Exactly solvable pieces for the spin-1 Heisenberg model on the J₁–J₂ pyrochlore lattice, J = (1, 1/4)

Spins 1 sit on the infinite J₁–J₂ pyrochlore lattice. Its 3D cell has four sites (A1 to A4), and A2(0,0,1) is A2 shifted by (0,0,1) cells. Each cell's 36 bonds form two symmetry classes:
class 1, J₁ = 1: A1–A2, A1–A2(0,0,1), A1–A3, A1–A3(1,0,0), A1–A4, A1–A4(0,1,0), A2–A3(1,0,0), A2–A3(0,0,−1), A2–A4(0,1,0), A2–A4(0,0,−1), A3–A4, A3–A4(−1,1,0) (first neighbours, making a connected net)
class 2, J₂ = 1/4: A1–A2(−1,0,0), A1–A2(0,−1,0), A1–A2(1,0,1), A1–A2(0,1,1), A1–A3(0,1,0), A1–A3(0,0,−1), A1–A3(1,−1,0), A1–A3(1,0,1), A1–A4(1,0,0), A1–A4(0,0,−1), A1–A4(−1,1,0), A1–A4(0,1,1), A2–A3, A2–A3(0,1,0), A2–A3(1,0,−1), A2–A3(1,−1,−1), A2–A4, A2–A4(1,0,0), A2–A4(0,1,−1), A2–A4(−1,1,−1), A3–A4(−1,0,0), A3–A4(0,1,0), A3–A4(−1,0,−1), A3–A4(0,1,1) (second neighbours, making a connected net)
H = Σ J Sᵢ·Sⱼ counts each bond once, with ħ = 1. Bound the ground-state energy per site, e.

Decimal bounds are rounded outwards (lower ones down, upper ones up). Gaps and percentages come from the printed numbers.

Let cₖ be the mean of ⟨S·S⟩ over class k. The classes have 3 and 6 bonds per site, so e = 3c₁ + (3/2)c₂. An operator inequality on a small piece, averaged over its symmetry copies, constrains c₁ and c₂ in any state. Minimizing e under such constraints gives a lower bound. A piece's sites are numbered as listed, and a sum of spins shares its letter with its quantum number.

Single bonds allow −2 ≤ c₁, c₂ ≤ 1, so e ≥ −9, with the optimum c = (−2, −2).

Stars.
(a) On the six-arm star {A1, A2, A3, A4, A2(0,0,1), A3(1,0,0), A4(0,1,0)}, K = S₂+…+S₇ and T = S₁+K give S₁·K = (1/2)T(T+1) − (1/2)K(K+1) − 1, with minimum −7 at (K, T) = (6, 5) (next −6 at (5, 4), then −5 at (4, 3)). Its six bonds of class 1 give 6c₁ ≥ −7, which the last optimum's −12 violates.
(b) On the 18-arm star {A1, A2, A3, A4, A2(−1,0,0), A2(0,−1,0), A2(0,0,1), A3(1,0,0), A3(0,1,0), A3(0,0,−1), A4(1,0,0), A4(0,1,0), A4(0,0,−1), A2(1,0,1), A2(0,1,1), A3(1,−1,0), A3(1,0,1), A4(−1,1,0), A4(0,1,1)}, K = S₂+…+S₁₉ and T = S₁+K give S₁·K = (1/2)T(T+1) − (1/2)K(K+1) − 1, with minimum −19 at (K, T) = (18, 17) (next −18 at (17, 16), then −17 at (16, 15)). Its six class-1 and twelve class-2 bonds give 6c₁ + 12c₂ ≥ −19, which the last optimum's −36 violates.
By (a) and (b), e = (3/8)(6c₁) + (1/8)(6c₁ + 12c₂) ≥ −21/8 − 19/8 = −5, now at c = (−7/6, −1).

Simplices.
(c) On the tetrahedron {A1, A2, A3, A4}, T = S₁+S₂+S₃+S₄ gives S₁·S₂ + S₁·S₃ + S₁·S₄ + S₂·S₃ + S₂·S₄ + S₃·S₄ = (1/2)T(T+1) − 4, with minimum −4 at T = 0 (next −3 at 1, then −1 at 2). Its bonds 1–2, 1–3, 1–4, 3–4 (class 1) and 2–3, 2–4 (class 2) give 4c₁ + 2c₂ ≥ −4, which the last optimum's −20/3 violates.
By (c), e = (3/4)(4c₁ + 2c₂) ≥ −3, now at c = (−2/3, −2/3).

Complete multipartite pieces gain nothing, as c = (−2/3, −2/3) still satisfies all 14 inequalities kept for these pieces, which aren't listed here.

Pieces with weighted inner bonds.
(d) On the 6-site piece {A4, A4(1,0,0), A4(0,0,−1), A1, A2, A3(1,0,0)}, K = S₁+S₂+S₃, L = S₄+S₅+S₆ and T = K+L give K·L + 2(S₄·S₅ + S₄·S₆ + S₅·S₆) = (1/2)T(T+1) + (1/2)L(L+1) − (1/2)K(K+1) − 6, with minimum −8 at (K, L, T) = (3, 1, 2) and (3, 2, 1) (next −7 at (2, 1, 1)). Its six class-1 and six class-2 bonds, counted with their weights, give 9c₁ + 6c₂ ≥ −8, which the last optimum's −10 violates.
(e) On the 7-site piece {A1, A2, A2(0,0,1), A3, A3(1,0,0), A4, A4(0,1,0)}, K = S₂+S₃, L = S₄+S₅, M = S₆+S₇, N = K+L+M and T = S₁+N give 2S₁·N + K·L + K·M + L·M = T(T+1) − (1/2)N(N+1) − (1/2)M(M+1) − (1/2)L(L+1) − (1/2)K(K+1) − 2, with minimum −12 at (K, L, M, N, T) = (2, 2, 2, 1, 0) and (2, 2, 2, 2, 1) (next −11 at (2, 2, 2, 3, 2)). Its twelve class-1 and six class-2 bonds, counted with their weights, give 18c₁ + 6c₂ ≥ −12, which the last optimum's −16 violates.
By (d) and (e), e = (1/6)(9c₁ + 6c₂) + (1/12)(18c₁ + 6c₂) ≥ −4/3 − 1 = −7/3, now at c = (−4/9, −2/3).

Trial states give upper bounds.
Put A3 and A4 down and A1 and A2 up in every cell. Then 8 of 12 and 16 of 24 bonds are antiparallel, so c = (−1/3, −1/3) and e ≤ −3/2 = −1.5.
On each antiparallel bond of class 1, with i up and j down, now apply exp(−2iθ SˣᵢSʸⱼ), and write s = sin θ, u = cos θ. These gates commute, and a partner of spin S shortens a site's mean spin by u^(2S). Summing 2S over a site's partners gives m = 8. With g = uᵐ⁻¹, a gated bond's ⟨S·S⟩ is multiplied by gᵢgⱼ + s(gᵢ + gⱼ), and any other's by u^(2S) for each partner that its ends don't share:
  c₁ = (1/3)u⁸ − (2/3)u¹⁴ − (4/3)su⁷
  c₂ = (1/3)u¹² − (2/3)u¹⁶
At s = 0.13, c ≈ (−0.443618, −0.280759) and e ≤ −1.7519.

Each row keeps the pieces above it, except in the last column. Gaps run from the exact fractions above to the −1.7519 of the gated state, relative to its magnitude.
pieces added | inequalities kept for these pieces (the strongest for each left side) | e ≥ | gap | e ≥ from these and single bonds
single bonds | 4 | −9.0000 | 414% | −9.0000
stars | 4 | −5.0000 | 185% | −5.0000
simplices | 4 | −3.0000 | 71% | −3.0000
complete multipartite pieces | 14 | −3.0000 | 71% | −5.2500
pieces with weighted inner bonds | 323 | −2.3334 | 33% | −2.3334
The last column also rests on:
  8c₁ + 4c₂ ≥ −14, from equal weights on the complete bipartite graph of 2 + 6 sites {A1, A2, A3, A4, A3(1,0,0), A3(0,0,−1), A4(0,1,0), A4(0,0,−1)}
  for complete multipartite pieces, e = (3/8)(8c₁ + 4c₂) ≥ −21/4
Of the inequalities kept in all rows together, 339 aren't printed above, as no bound in the table needs them.

So −2.3334 ≤ e ≤ −1.7519. The gated state leaves slack 2.3229 in (d) and 2.3303 in (e). Multiplied by 1/6 and 1/12, that is 67% and 33% of the gap of 0.5815. With e ≤ −1.7519, single bonds and the lettered inequalities force −0.833 ≤ c₁ ≤ 0.277; −1.722 ≤ c₂ ≤ 0.497.

Varying J₂ alone also uses:
  2c₁ + 9c₂ ≥ −9, from weights 3 (3–4) and 2 (1–3, 1–4, 2–3, 2–4) on the braced square {A4, A3(0,0,−1), A1, A2(−1,0,0)}
  2c₁ + 6c₂ ≥ −6, from weights 2 (1–2) and 1 (1–3, 1–4, 1–5, 2–3, 2–4, 2–5) on the 5-site piece {A1, A2(−1,0,0), A4, A3(0,0,−1), A4(−1,1,0)}
  20c₁ + 25c₂ ≥ −27, from weights 9 (1–2), 4 (1–3, 1–4, 1–5, 1–6, 2–3, 2–4, 2–5, 2–6) and 2 (4–5, 4–6) on the 6-site piece {A1, A2(−1,0,0), A3(0,0,−1), A3, A4, A4(−1,1,0)}
  28c₁ + 39c₂ ≥ −41, from weights 15 (1–2), 6 (1–3, 1–4, 1–5, 1–6, 2–3, 2–4, 2–5, 2–6) and 2 (4–5, 4–6) on the 6-site piece {A1, A2(−1,0,0), A3(0,0,−1), A3, A4, A4(−1,1,0)}
  18c₁ ≥ −10, from weights 2 (1–2, 1–3, 1–4, 1–5, 1–6, 1–7) and 1 (2–3, 2–4, 3–4, 5–6, 5–7, 6–7) on the 7-site piece {A1, A2, A3(1,0,0), A4(0,1,0), A3, A4, A2(0,0,1)}
  24c₁ + 6c₂ ≥ −15, from weights 3 (1–2, 1–3, 1–4, 1–5, 1–6, 1–7) and 1 (2–4, 2–5, 2–6, 2–7, 3–4, 3–5, 3–6, 3–7, 4–6, 4–7, 5–6, 5–7) on the 7-site piece {A1, A2, A2(0,0,1), A3, A3(1,0,0), A4, A4(0,1,0)}
The bound is then a broken line:
J₂ | optimal c | e ≥
0 to 1/8 | (−5/9, −5/18) | −5/3 − (5/3)J₂
1/8 to 1/6 | (−1/2, −1/2) | −3/2 − 3J₂
1/6 to 1/3 | (−4/9, −2/3) | −4/3 − 4J₂
1/3 to 5/8 | (−38/105, −83/105) | −38/35 − (166/35)J₂
5/8 to 39/56 | (−7/20, −4/5) | −21/20 − (24/5)J₂
39/56 to 3/2 | (−2/15, −43/45) | −2/5 − (86/15)J₂
3/2 to 2 | (0, −1) | −6J₂